Is there a complete gap above band 1 of a centred rectangular lattice with plane group c2mm?

An atom in the infinite continuum has H = −∇² + V with

V = −2.5 cos 2y + cos x cos 3y.

The coordinates are the phases bᵢ·r of the conventional cell's reciprocal basis, so ∇² = ∂x² + 0.5∂y², with energies in units of ħ²b₁²/2m. Reciprocal vectors G = (h, j) have integer entries with h + j even, and |G|² = h² + 0.5j². Bound Δ = min E₂(k) − max E₁(k), over the whole Brillouin zone of the primitive cell.

Bounds are rounded outwards (lower ones down, upper ones up), and squared distances are rounded up. Percentages and bounds on Δ come from the printed numbers, unless marked “before rounding” or “by slope”.

Term by term, V ≥ v = −(2.5×1 + 1×1) = −3.5. Treated as separate oscillators (uncertified), the wells give Δ ≈ 1.4.

well at (in units of π) | per primitive cell | V | curvatures κ | quanta √(2κ) | lowest level
(0, 1) | 1 | −3.50 | 1.00, 9.50 | 1.41, 4.36 | −0.62

Symmetry and time reversal leave 1/4 of the zone, a quadrilateral with corners Γ = (0, 0), (0, 1), (3/4, 0) and (1/4, 1), where |k|² ≤ 9/16. Plane waves up to a cutoff give upper bounds. On the rest H(k) ≥ d(G) = (|G| − |k|max)² − 3.5. If every d exceeds 0, subtracting Σ V|G⟩⟨G|V/(d) over them (Schur) gives a lower matrix, whose levels below 0 are lower bounds at every k. Where a coarse search puts the edges, the two matrices give:

G² up to | waves | least d | E₁ at (1/2, 1/2) | E₂ at (1/2, 1/2)
4 | 9 | (√5.5 − 0.750)² − 3.5 ≈ −1.0 | ≤ −0.798, no lower bound | ≤ −0.435, no lower bound
9.5 | 23 | (√12 − 0.750)² − 3.5 ≈ 3.9 | [−1.103, −1.048] | [−0.658, −0.634]
22 | 51 | (√24 − 0.750)² − 3.5 ≈ 13.7 | [−1.06982, −1.06937] | [−0.643405, −0.643350]
44 | 99 | (√48 − 0.750)² − 3.5 ≈ 34.7 | [−1.069661, −1.069659] | [−0.643385, −0.643384]

With 99 waves, the symmetry points and corners show that Δ ≤ −0.643 + 1.07 = 0.427:

k | levels for V = 0 | E₁ | E₂
Γ | 0, 3/2 (×4) | [−1.185, −1.184] | [−0.064, −0.063]
(1/2, 1/2) | 3/8 (×2) | [−1.070, −1.069] | [−0.644, −0.643]
(0, 1) | 1/2 (×2) | [−1.154, −1.153] | [−0.102, −0.101]
(3/4, 0) | 9/16 (×3) | [−1.115, −1.114] | [−0.477, −0.476]

In between, use that H(k) − |k|² is affine in k. Cut the domain into six cells and freeze the lowest state of each centre. Its energy is at least E₁ and convex in k, so the corners prove E₁ ≤ −0.982:

corners | top Ritz value there
Γ, (0, 1), (1/8, 1/2) | −1.067, −1.019, −1.156
Γ, (3/8, 0), (1/4, 1/4) | −1.165, −1.076, −1.124
Γ, (1/2, 1/2), (1/4, 1) | −1.035, −0.990, −0.982
(1/8, 1/2), (0, 1), (1/4, 1) | −1.097, −1.132, −1.090
(1/4, 1/4), (3/8, 0), (1/2, 1/2) | −1.119, −1.069, −1.004
(3/8, 0), (3/4, 0), (1/2, 1/2) | −1.019, −1.021, −1.011

For E₂, cut the domain afresh, and in each cell add to the lower matrix a large multiple of the projector on the centre's lowest state. That has rank one, so the least eigenvalue μ is still at most E₂. For any point c, μ − |k − c|² is concave in k, so its least value at the corners bounds the whole cell. With rounded entries this gives E₂ ≥ −0.714:

corners | μ there | c | squared distance to c | least difference
Γ, (0, 1), (1/4, 1) | −0.066, −0.104, −0.487 | (0.22, 0.87) | 0.427, 0.057, 0.010 | −0.497
Γ, (1/4, 1/4), (1/8, 1/2) | −0.069, −0.460, −0.283 | (1/4, 1/4) | 0.094, 0, 0.047 | −0.460
Γ, (3/8, 0), (1/2, 1/2) | −0.103, −0.590, −0.712 | (0.49, 0.47) | 0.351, 0.124, 0.001 | −0.714
(1/8, 1/2), (1/2, 1/2), (1/4, 1) | −0.303, −0.703, −0.478 | (1/2, 1/2) | 0.141, 0, 0.188 | −0.703
(1/4, 1/4), (1/2, 1/2), (1/8, 1/2) | −0.456, −0.708, −0.299 | (1/2, 1/2) | 0.094, 0, 0.141 | −0.708
(3/8, 0), (3/4, 0), (1/2, 1/2) | −0.648, −0.555, −0.645 | (0.44, 0.24) | 0.034, 0.125, 0.038 | −0.683

Conversely, E₁ ≥ −1.068934 at about (0.527, 0), found by the bisection below, and E₂ ≤ −0.643384 at (1/2, 1/2), so Δ ≤ 0.425550. The slack is the distance to that, as a share of its size. Now bisect the worst cell repeatedly, each half keeping its parent's bound if that is better. Here the corner values and distances aren't rounded. For comparison, the last column uses only that √(E + 3.5) has slope at most 1 in k, with at least as many cells.

cells | max E₁ ≤ | min E₂ ≥ | Δ ≥ | slack | time | Δ ≥, by slope
2 + 2 | −0.750 | −0.852 | −0.102 | 124% | 17 ms | −2.569
6 + 6 | −0.982 | −0.713 | 0.269 | 37% | 67 ms | −1.539
24 + 24 | −1.054 | −0.652 | 0.402 | 5.5% | 0.3 s | −0.458
100 + 100 | −1.0672 | −0.6440 | 0.4232 | 0.55% | 1.2 s | 0.026
400 + 400 | −1.068918 | −0.643385 | 0.425533 | 0.0040% | 5.2 s | 0.275

So 0.425533 ≤ Δ ≤ 0.425550, and the gap is complete. Before rounding, the cutoff's uncertainty in the two levels behind the upper bound makes up 1.3% of this interval. Discarding the cells whose bounds rule them out puts the minimum within 0.016 of (1/2, 1/2), up to symmetry. The oscillator estimate is about 3.3 times the gap.

The same proof at other depths gives:

V scaled by | max E₁ | min E₂ | Δ
0.25 | [0.279, 0.280] | [0.267, 0.270] | [−0.013, −0.009]
0.5 | [−0.103, −0.102] | [0.024, 0.025] | [0.126, 0.128]
0.75 | [−0.561, −0.560] | [−0.290, −0.289] | [0.270, 0.272]
1 | [−1.068934, −1.068918] | [−0.643385, −0.643384] | [0.425533, 0.425550]

The gap opens between 0.25 and 0.5 times this depth.